Raising a lower bound for paired electrons, a few operators at a time: 10 electrons in 7 orbitals of methoxyamine with its C–O–N–H7 dihedral at 90°

Methoxyamine (CH₅NO, SMILES CON), turned about its O–N bond so that the dihedral C–O–N–H7 is 90° (from 123°). Bond lengths in Å: O–N 1.43; N–H8 1.02. We keep 10 electrons in 7 localized RHF/cc-pVDZ orbitals, and freeze the other 16. Filled in the mean field: 1 = σ(O–N), 2 = sp(O), 3 = σ(N–H8), 4 = sp(N), 5 = p(O). Empty: 6 = σ*(O–N), 7 = σ*(N–H8).

We keep only the states in which every orbital is empty or holds a pair (seniority zero), so that each orbital is a pseudospin. Let b_p remove the pair from orbital p, and n_p = b_p†b_p. Operators on different orbitals commute, b_p b_p = 0 and b_p b_p† = 1 − n_p. Then H = Σ ε_p n_p + Σ_(p<q) [V_pq n_p n_q + K_pq (b_p†b_q + b_q†b_p)], where ε is the energy of a pair, V the repulsion of two pairs and K the exchange integral. It is defined by these rounded values, in millihartree, and any others are zero.
ε1 = −10596, ε2 = −9700, ε3 = −8511, ε4 = −8144, ε5 = −9229, ε6 = −9037, ε7 = −6343
V12 = 2183, V13 = 1757, V14 = 1876, V15 = 2313, V16 = 2387, V17 = 1655, V23 = 1071, V24 = 1196, V25 = 2692, V26 = 2109, V27 = 1040, V34 = 2049, V35 = 1184, V36 = 1899, V37 = 2389, V45 = 1241, V46 = 2071, V47 = 1957, V56 = 2195, V57 = 1130, V67 = 1798
K12 = 38, K13 = 19, K14 = 24, K15 = 38, K16 = 203, K17 = 15, K23 = 1, K24 = 1, K25 = 103, K26 = 47, K27 = 4, K34 = 36, K35 = 1, K36 = 28, K37 = 167, K45 = 1, K46 = 40, K47 = 32, K56 = 26, K57 = 2, K67 = 23

E₀ is the lowest energy of this H for 5 pairs. Leaving out states can only raise the energy, so a lower bound for this H is not one for the whole active space. ⟨H⟩ is linear in the moments, the expectation values of normal-ordered products. As H is real, we can take the state to be real, so that a product and its adjoint have the same moment. Minimizing ⟨H⟩ over all values of the moments that meet a chosen set of necessary conditions is a semidefinite program, and gives a lower bound (the moment or sum-of-squares hierarchy, or bootstrap).

The conditions that we impose are:
- Products of occupations have the moments of some probability distribution over determinants with 5 pairs. Any other moment has the box bounds ±0.5.
- The square O†O has ⟨O†O⟩ ≥ 0 for every real combination O of the operators in a chosen basis, so that their moment matrix ⟨A†B⟩ is positive semidefinite. The basis can hold products of b, b† and n on up to two orbitals. The matrix has a block for each change in the number of pairs: b (with nb), b† (with nb†), b†b (with 1, n and nn), bb and b†b†. A moment enters the program when it first appears in H or in a condition, so a larger basis can bring new unknowns. So we test a candidate on the known part of its matrix, leaving out the operators whose products with it are new moments.

This H is small enough to diagonalize, so we do that first. To make a trial state, we take the main kets of the exact lowest state, and optimize and round their amplitudes. This trial state, which we don't normalize, gives an upper bound. Its kets list the orbitals that hold a pair.
ψ = 100|1 2 3 4 5⟩ − 12|2 3 4 5 6⟩ − 9|1 2 4 5 7⟩ − 3|1 2 3 5 6⟩ − 2|1 2 3 4 6⟩ − 2|1 3 4 5 6⟩ − 2|1 2 3 5 7⟩ + |2 4 5 6 7⟩
Its energy is U ≈ −28658.974, and its correlation energy, counted from its first ket, is 41. The orbitals hold 1.97, 2.00, 1.98, 2.00, 2.00, 0.03 and 0.02 electrons. By the gap we mean U minus the lower bound, and by a gain or loss a rise or fall of the lower bound. We also use E₀ to judge our progress and decide when to stop.

We start with these operators in the basis:
Block b†: b1†, b2†, b3†, b4†, b5†, b6†, b7†
The bound is then −28677.83.

At each step we look for single operators or small groups that would rule out the current minimizer, and shortlist them, mainly by cheap estimates that use ψ. We try each candidate by solving again, and keep the one that raises the bound most per operator. Those that we show or work through are picked afterwards: the winner, and a sample that favours large gains and violations. Choices are made before rounding, and ties or very near ties are broken arbitrarily. Gains, losses and computed bounds follow from the rounded gaps, so a very small gain or loss shows as zero. Moments, matrix entries, weights and other diagnostics are each rounded from unrounded values, so they can disagree in the last digits, or show as zero when small. Numbers are computed in floating point unless they are called proved. Proved bounds are rounded outwards, and the windows between them come from the printed numbers, as do percentages. By the minimizer we mean the optimal moments, taken near their analytic centre if they aren't unique.

The dual solution is a certificate: it writes ⟨H⟩ as the bound plus nonnegative terms, such as weighted squares. A term's slack is its value in ψ, so the slacks add up to the gap and show where the bound, or ψ, falls short. In a tight certificate, an operator's square can therefore have a large weight only if the operator nearly annihilates ψ. A certificate's split into squares isn't unique, so squares that we quote in different places can come from different splits.

Step 1. The gap is 18.86. We try 12 candidates, and show 7.
Terms with most slack, taking at most one from each block: 36(0.5 + ⟨b6†b7⟩) has 18.1.
(a) The minimizer has ⟨b6†b7⟩ = −0.5 (0.00 in ψ; coefficient 46 in ⟨H⟩, counting every term with this moment), ⟨n6⟩ = 0.01 and ⟨n6n7⟩ = 0.00. For O = n6b7† + 0.4 b6†,
⟨O†O⟩ = [⟨n6⟩ − ⟨n6n7⟩] + 0.16[1 − ⟨n6⟩] + 0.8⟨b6†b7⟩ = 0.01 + 0.16 − 0.40 = −0.23, against 0.17 in ψ.
Adding n6b7† would bring in 5 new moments, and constrain ⟨b6†b7⟩, whose box-bound term has slack 18.1. It gains 13.62.
(b) The minimizer has ⟨n7⟩ = 0.01. For O = n7b6† + 0.4 b7†,
⟨O†O⟩ = [⟨n7⟩ − ⟨n6n7⟩] + 0.16[1 − ⟨n7⟩] + 0.8⟨b6†b7⟩ = 0.01 + 0.16 − 0.40 = −0.23, against 0.17 in ψ.
Adding n7b6† would bring in 5 new moments, and constrain ⟨b6†b7⟩, whose box-bound term has slack 18.1. It gains 14.86.
(c) For O = n6 + b6†b7,
⟨O†O⟩ = ⟨n6⟩ + [⟨n7⟩ − ⟨n6n7⟩] + 2⟨b6†b7⟩ = 0.01 + 0.01 − 1.00 = −0.98, against 0.03 in ψ.
Adding n6 and b6†b7 would constrain ⟨b6†b7⟩, whose box-bound term has slack 18.1. They gain 17.74.
Gains from other candidates: the constant, n6 and b6†b7 → 17.74; b7†b6 and n7 → 17.73; b6 and b7 → 17.71; n6b7† and n7b6† → 17.75.
We keep n7b6†. The new certificate has n7b6† in the square of n7b6† + 0.1 b7†, with weight 186, and its cross terms with n7b6† supply 36 of the coefficient 46 of ⟨b6†b7⟩ in ⟨H⟩.

Step 2. The gap is 4.00. We try 13 candidates, and show 8.
Terms with most slack: the square of n7b6† + 0.48 b3† + 0.43 b1† + 0.22 b2† + … with weight 177 has 3.4.
(a) The minimizer has ⟨n7b3†b6⟩ = 0.009 (0.000 in ψ; coefficient 0 in ⟨H⟩), ⟨n3n7⟩ = 0 and ⟨n6n7⟩ = 0. For O = b3b7 − b6b7,
⟨O†O⟩ = ⟨n3n7⟩ + ⟨n6n7⟩ − 2⟨n7b3†b6⟩ = 0.0000 + 0.0000 − 0.0180 = −0.0180, against 0.0005 in ψ.
Adding b3b7 and b6b7 gains 2.26.
(b) The minimizer has ⟨b6†b7⟩ = −0.10 (0.00 in ψ; coefficient 46 in ⟨H⟩), ⟨n6⟩ = 0.01 and ⟨n7⟩ = 0.01. For O = n6b7† + n7b6†,
⟨O†O⟩ = [⟨n6⟩ − ⟨n6n7⟩] + [⟨n7⟩ − ⟨n6n7⟩] + 2⟨b6†b7⟩ = 0.010 + 0.010 − 0.200 = −0.180, against 0.025 in ψ.
Adding n6b7† would bring in 5 new moments. It gains 2.89.
(c) For O = n6 + b6†b7,
⟨O†O⟩ = ⟨n6⟩ + [⟨n7⟩ − ⟨n6n7⟩] + 2⟨b6†b7⟩ = 0.010 + 0.010 − 0.200 = −0.180, against 0.025 in ψ.
Adding n6 and b6†b7 gains 2.88.
Gains from other candidates: b3†b6 and n3n7 → 2.34; b7†b6 and n7 → 2.87; b6 and b7 → 2.85; n7b3 and n7b6 → 2.26; n6b3† → 1.59.
We keep n6b7†. The new certificate has n6b7† in the square of n7b6† + 0.7 n6b7†, with weight 26, and its cross terms with n6b7† supply 36 of the coefficient 46 of ⟨b6†b7⟩ in ⟨H⟩.

If a square averages to −v at the minimizer, forcing it up to zero should raise the bound by about kv²/2, where k is its stiffness. A new operator often gains more than that, since it allows other squares too. One extra solve gives the stiffness of every square: 1/k = gᵀ(∇²Φ)⁻¹g, where g is the gradient of that average with respect to the independent moments, and Φ = −μ Σ log det is the interior-point solver's barrier, summed over the blocks and scalar inequalities, at the central path's point with μ = gap/200. These estimates can be a poor guide, so we leave them out at steps where box bounds account for much of the gap, and out of a step's table, or its set of worked examples, if that has an estimate far above the gap.

Step 3. The gap is 1.113. We try 18 candidates, and show 10.
The off-diagonal moments that lower the minimizer's energy most, relative to ψ, are ⟨b3†b6⟩ = −0.012 (0.000 in ψ; coefficient 56 in ⟨H⟩), ⟨b6†b7⟩ = −0.010 (0.001 in ψ; coefficient 46 in ⟨H⟩) and ⟨b1†b7⟩ = −0.006 (0.000 in ψ; coefficient 30 in ⟨H⟩).
The minimizer has ⟨b6†b7⟩ = −0.0103 (0.001 in ψ; coefficient 46 in ⟨H⟩), ⟨n1⟩ = 0.99, ⟨n6⟩ = 0.015, ⟨n7⟩ = 0.008, ⟨b1†b6⟩ = −0.115 and ⟨b1†b7⟩ = −0.006. For O = b6 + 0.8 b7 + 0.1 b1,
⟨O†O⟩ = ⟨n6⟩ + 0.64⟨n7⟩ + 0.01⟨n1⟩ + 1.6⟨b6†b7⟩ + 0.2⟨b1†b6⟩ + 0.16⟨b1†b7⟩ = 0.0150 + 0.0051 + 0.0099 − 0.0165 − 0.0230 − 0.0010 = −0.0105, against 0.0084 in ψ.
Adding b1, b6 and b7 would give the enlarged matrix the lowest eigenvalue −0.0065, whose eigenvector's square has stiffness 47000, which suggests a gain of 1.0. They gain 0.245.
Other candidates:
add | lowest eigenvector of the enlarged matrix | eigenvalue −v | eigenvector's square in ψ | k | kv²/2 | gain
b3†b6, n3n7 | 0.8 n3n7 − 0.6 b3†b6 | −0.00056 | 0.00030 | 280000 | 0.044 | 0.075
b6†b1, n6, b6†b7 | 0.8 n6 + 0.6 b6†b7 + 0.1 b6†b1 | −0.0069 | 0.0047 | 66000 | 1.6 | 0.264
b6†b3, n6, b6†b7 | 0.9 b6†b7 + 0.5 n6 + 0.08 b6†b3 | −0.0063 | 0.0042 | 130000 | 2.6 | 0.373
b7†b1, b7†b6, n7 | 0.8 b7†b6 + 0.6 n7 + 0.1 b7†b1 | −0.0069 | 0.0046 | 86000 | 2.0 | 0.279
n6b1† | 0.8 b1† − 0.5 n6b1† + 0.04 b6† + … | −0.000033 | 0.000041 | 38000000 | 0.021 | 0.031
n3b2† | n3b2† − 0.05 b3† + 0.05 b2† | −0.000020 | 0.00045 | 450000 | <0.001 | 0.000
n3b6† | 0.6 n7b6† − 0.6 b6† + 0.6 n3b6† − 0.06 b3† | −0.000029 | 0.00016 | 54000000 | 0.023 | 0.169
n6b4† | 0.9 b4† − 0.5 n6b4† + … | −0.00027 | 0.000005 | 3700000 | 0.13 | 0.106
b4†b6†, b6†b7† | b4†b6† + 0.021 b6†b7† | −0.00044 | 0.000001 | 1400000 | 0.14 | 0.106
We keep n3b6†. To see why n3b6† and b6† go together, note that n3b6†|1 2 3 4 5⟩ = b6†|1 2 3 4 5⟩. So this ket of ψ is annihilated by n3b6† − b6†. Its square averages to 0.008 in ψ, against 1.0 for n3b6† alone. The new certificate has n3b6† in the square of b6† − n7b6† − 0.99 n3b6† + 0.66 b3† + …, with weight 287.

Step 4. The gap is 0.944. We try 18 candidates, and show 9.
Terms with most slack: the square of b3† − 0.16 b1† − 0.09 b5† + 0.09 n7b6† + … with weight 1705 has 0.59.
(a) The minimizer has ⟨b6†b7⟩ = −0.009 (0.001 in ψ; coefficient 46 in ⟨H⟩). For A = b6†b7, B = n6 and C = b6†b3,
⟨A†A⟩ = ⟨n7⟩ − ⟨n6n7⟩ = 0.0072
⟨A†B⟩ = ⟨b6†b7⟩ = −0.0094, ⟨B†B⟩ = ⟨n6⟩ = 0.015
⟨A†C⟩ = ⟨b3†b7⟩ − ⟨n6b3†b7⟩ = −0.086, ⟨B†C⟩ = ⟨b3†b6⟩ = −0.013, ⟨C†C⟩ = ⟨n3⟩ − ⟨n3n6⟩ = 0.98
So O = A + 0.5B + 0.1C has ⟨O†O⟩ = −0.0072, against 0.0050 in ψ.
Adding b6†b3, n6 and b6†b7 would give eigenvalue −0.0058 and stiffness 12000, so we expect 0.20. They gain 0.204.
(b) The minimizer has ⟨b6†b7⟩ = −0.009 (0.001 in ψ; coefficient 46 in ⟨H⟩). For A = b3†b7† and B = b3†b6†,
⟨A†A⟩ = 1 − ⟨n3⟩ − ⟨n7⟩ + ⟨n3n7⟩ = 0
⟨A†B⟩ = ⟨b6†b7⟩ − ⟨n3b6†b7⟩ = −0.0093, ⟨B†B⟩ = 1 − ⟨n3⟩ − ⟨n6⟩ + ⟨n3n6⟩ = 0.007
So O = A + 0.7B has ⟨O†O⟩ = −0.010, against 0.0039 in ψ.
Adding b3†b6† and b3†b7† would give eigenvalue −0.0063 and stiffness 7100, so we expect 0.14. They gain 0.170.
(c) The minimizer has ⟨b6†b7⟩ = −0.0094 (0.001 in ψ; coefficient 46 in ⟨H⟩), ⟨n3⟩ = 0.9922, ⟨n7⟩ = 0.0078, ⟨n3n7⟩ = 0, ⟨n6n7⟩ = 0.001 and ⟨n3b6†b7⟩ = −0.0001. For O = b7† − n3b7† + 0.8 n7b6†,
⟨O†O⟩ = [1 − ⟨n7⟩] + [⟨n3⟩ − ⟨n3n7⟩] + 0.64[⟨n7⟩ − ⟨n6n7⟩] − 2[⟨n3⟩ − ⟨n3n7⟩] + 1.6⟨b6†b7⟩ − 1.6⟨n3b6†b7⟩ = 0.9922 + 0.9922 + 0.0044 − 1.9844 − 0.0150 + 0.0002 = −0.0104, against 0.0053 in ψ.
Adding n3b7† would bring in 4 new moments, and give eigenvalue −0.0061 and stiffness 4700, so we expect 0.087. It gains 0.170.
Gains from other candidates: n3, b3†b6 and b3†b7 → 0.187; b3, b6 and b7 → 0.173; n3b2† → 0.016; n6b3† → 0.013; n6b4† → 0.072; b3†b6†, b3†b7† and b6†b7† → 0.299.
We keep n3b7†. Note that n3b7†|1 2 3 4 5⟩ = b7†|1 2 3 4 5⟩. So this ket of ψ is annihilated by n3b7† − b7†. Its square averages to 0 in ψ, against 1.0 for n3b7† alone. The new certificate has n3b7† in the square of n3b7† − 0.96 b7† + 0.51 b3† + 0.12 n3b6† + …, with weight 328, and its cross terms with n3b7† supply all of the coefficient 334 of ⟨b3†b7⟩ in ⟨H⟩.

Step 5. The gap is 0.774. We try 19 candidates, and show 12.
(a) The minimizer has ⟨n4n6⟩ = 0.0140 (0.0149 in ψ). For A = b4†, B = n6b4† and C = b7†,
⟨A†A⟩ = 1 − ⟨n4⟩ = 0.00117
⟨A†B⟩ = ⟨n6⟩ − ⟨n4n6⟩ = 0.00112, ⟨B†B⟩ = ⟨n6⟩ − ⟨n4n6⟩ = 0.00112
⟨A†C⟩ = ⟨b4†b7⟩ = −0.021, ⟨B†C⟩ = ⟨n6b4†b7⟩ = 0.000, ⟨C†C⟩ = 1 − ⟨n7⟩ = 0.99
So O = A − 0.8B + 0.02C has ⟨O†O⟩ = −0.00035, against 0.000041 in ψ.
Adding n6b4† would bring in 5 new moments, and give eigenvalue −0.00024 and stiffness 2600000, so we expect 0.075. It gains 0.052.
(b) The minimizer has ⟨n3n6⟩ = 0.0133 (0.0157 in ψ). For A = b3†, B = n6b3† and C = n3b7†,
⟨A†A⟩ = 1 − ⟨n3⟩ = 0.0077
⟨A†B⟩ = ⟨n6⟩ − ⟨n3n6⟩ = 0.0018, ⟨B†B⟩ = ⟨n6⟩ − ⟨n3n6⟩ = 0.0018
⟨A†C⟩ = ⟨b3†b7⟩ = −0.0866, ⟨B†C⟩ = ⟨n6b3†b7⟩ = −0.001, ⟨C†C⟩ = ⟨n3⟩ − ⟨n3n7⟩ = 0.99
So O = A − 0.6B + 0.1C has ⟨O†O⟩ = −0.0011, against 0.00018 in ψ.
Adding n6b3† would bring in 4 new moments, and give eigenvalue −0.00095 and stiffness 17000, so we expect 0.008. It gains 0.027.
Gains from other candidates: b7†b4, b7†b6 and n3n7 → 0.096; b4, b6 and n3b7 → 0.094; b6, n3b4 and n3b7 → 0.094; n3b1† → 0.000; n3b2† → 0.026; n7b2† → 0.026; n3b4† → 0.007; n3b5† → 0.011; b3b4, b3b6 and b3b7 → 0.095; b3†b6†, b3†b7† and b6†b7† → 0.129.
We keep n6b4†. The new certificate has n6b4† in the square of n6b4† − 0.53 b4† + 0.013 b6† + …, with weight 2905, and its cross terms with n6b4† supply 74 of the coefficient 80 of ⟨b4†b6⟩ in ⟨H⟩.

Step 6. The gap is 0.722. We try 20 candidates, and show 9.
Off the diagonal, the energy is lowered most by ⟨b3†b6⟩ = −0.013 (0.000 in ψ; coefficient 56 in ⟨H⟩), ⟨b1†b7⟩ = −0.007 (0.000 in ψ; coefficient 30 in ⟨H⟩) and ⟨b6†b7⟩ = −0.0025 (0.0006 in ψ; coefficient 46 in ⟨H⟩).
add | eigenvector | −v | in ψ | k | kv²/2 | gain
b1, b6, n3b7 | 0.8 n3b7 + 0.6 b6 + 0.08 b1 | −0.0021 | 0.0015 | 100000 | 0.22 | 0.080
n3b1, n3b6, n3b7 | 0.7 n3b6 + 0.7 n3b7 + 0.09 n3b1 | −0.0027 | 0.0016 | 39000 | 0.14 | 0.091
n3b2† | 0.9 n3b2† + 0.5 b2† + … | −0.00065 | 0.000007 | 360000 | 0.076 | 0.026
n7b2† | 0.9 b2† − 0.5 n7b2† + … | −0.00025 | 0.000001 | 2600000 | 0.081 | 0.025
n3b4† | 0.8 n3b4† + 0.4 b4† + 0.4 n6b4† + … | −0.0014 | 0.00005 | 16000 | 0.016 | 0.004
n3b5† | 0.9 n3b5† + 0.5 b5† + … | −0.00041 | 0.000032 | 300000 | 0.025 | 0.011
n6b3† | 0.8 b3† − 0.5 n6b3† − 0.04 n6b7† + 0.04 b7† + … | −0.00071 | 0.000025 | 29000 | 0.007 | 0.023
b1b3, b3b6, b3b7 | 0.7 b3b6 + 0.7 b3b7 + 0.09 b1b3 | −0.0027 | 0.0016 | 39000 | 0.14 | 0.091
b3†b6†, b3†b7†, b6†b7† | 0.8 b3†b6† + 0.6 b3†b7† + 0.08 b6†b7† | −0.0022 | 0.00003 | 24000 | 0.058 | 0.125
We keep b3†b6†, b3†b7† and b6†b7†. Note that b3†b6†|1 2 4 5 7⟩ = b6†b7†|1 2 3 4 5⟩. These kets have amplitudes −9 and 100 in ψ, so they cancel in b3†b6† + 0.09 b6†b7†. Its square averages to 0 in ψ, against 0.0079 for b3†b6† alone. The new certificate has b6†b7† in the square of b3†b6† + 0.94 b3†b7† + 0.1 b6†b7†, with weight 62, and its cross terms with b6†b7† supply 11 of the coefficient 56 of ⟨b3†b6⟩ in ⟨H⟩.

With 8 operators added, the bound is −28659.571 and the gap is 0.597. We stop here, because little is left to gain in this way.

Gains from completing one block: b†b → 0.161; b → 0.161; b† → 0.082; bb → 0.085; b†b† → 0.040.
Putting every allowed operator into the basis would leave a gap of 0.436.

To see which of the first 5 choices still matter, we take each out of the final basis in turn:
operators | gain when added | loss if removed now
n7b6† | 14.86 | 4.46
n6b7† | 2.89 | 0.532
n3b6† | 0.169 | 0.194
n3b7† | 0.170 | 0.000
n6b4† | 0.052 | 0.048

For a proof in whole numbers, we take the conditions that we chose, and leave out operators or split blocks wherever that loses little. We then search for whole numbers near their sum-of-squares certificate for 10⟨H⟩, by lattice reduction and simulated annealing. Each Gram matrix Z below is given by its lower triangle. It is positive semidefinite, since in Gaussian elimination every pivot is positive, and so Σ Z_AB ⟨A†B⟩ ≥ 0.

n6b4†: 28733
b2†: 0 20729
b1†: 0 380 17248
b3†: 0 10 190 16620
b4†: −15300 10 240 360 15269
b5†: 0 1030 380 10 10 12159
b6†: 381 470 2030 −223 19 260 1534
n3b6†: −7 0 0 430 7 0 −1269 1267
n7b6†: 0 0 0 73 0 0 −1225 1219 1199
b7†: −278 40 150 1461 320 20 0 35 3 135
n6b7†: 737 0 0 209 −459 0 −183 192 183 9 55
Pivots: 28733, 20729, 17241, 16618, 7111, 12100, 1269, 0.06, 16, 0.03, 0.49

b3†b7†: 4838
b3†b6†: 227 2398
b6†b7†: 73 209 19
Pivots: 4838, 2387, 0.20

Subtract the averages of all these from 10⟨H⟩. For example, these coefficients of 10⟨H⟩ split as follows:
⟨b1†b2⟩: 760 = 760 (b†)
⟨b1†b5⟩: 760 = 760 (b†)
⟨b1†b6⟩: 4060 = 4060 (b†)
⟨b2†b6⟩: 940 = 940 (b†)
⟨b3†b7⟩: 3340 = 2922 (b†) + 418 (b†b†)
⟨b4†b6⟩: 800 = 800 (b†)
⟨b4†b7⟩: 640 = 640 (b†)
⟨b5†b6⟩: 520 = 520 (b†)
The part of the remainder that has only occupations is −90949 − 88712⟨n1⟩ − 76271⟨n2⟩ − 59983⟨n3⟩ − 66171⟨n4⟩ − 80131⟨n5⟩ − 84625⟨n6⟩ − 57187⟨n7⟩ + 21830⟨n1n2⟩ + 17570⟨n1n3⟩ + 18760⟨n1n4⟩ + 23130⟨n1n5⟩ + 23870⟨n1n6⟩ + 16550⟨n1n7⟩ + 10710⟨n2n3⟩ + 11960⟨n2n4⟩ + 26920⟨n2n5⟩ + 21090⟨n2n6⟩ + 10400⟨n2n7⟩ + 20490⟨n3n4⟩ + 11840⟨n3n5⟩ + 15321⟨n3n6⟩ + 16614⟨n3n7⟩ + 12410⟨n4n5⟩ + 18843⟨n4n6⟩ + 19570⟨n4n7⟩ + 21950⟨n5n6⟩ + 11300⟨n5n7⟩ + 16783⟨n6n7⟩ + 2438⟨n3n6n7⟩.
Its lowest values on determinants are −286597 on n1n2n3n4n5, −286596 on n2n3n4n5n6, −286591 on n1n2n4n5n7, −286440 on n1n2n3n5n6, −286387 on n1n3n4n5n6 and −286369 on n1n2n3n5n7.
Every other moment cancels.
So E₀ ≥ −286597/10. The computed bound was −28659.571, so this shorter proof gives up 0.129.

With the trial state, we have proved −28659.700 ≤ E₀ ≤ −28658.973, a window of 0.727, or 1.8% of ψ's correlation energy. Our earlier diagonalization gave E₀ ≈ −28659.409, so the lower bound is off by 0.291 and the upper by 0.436.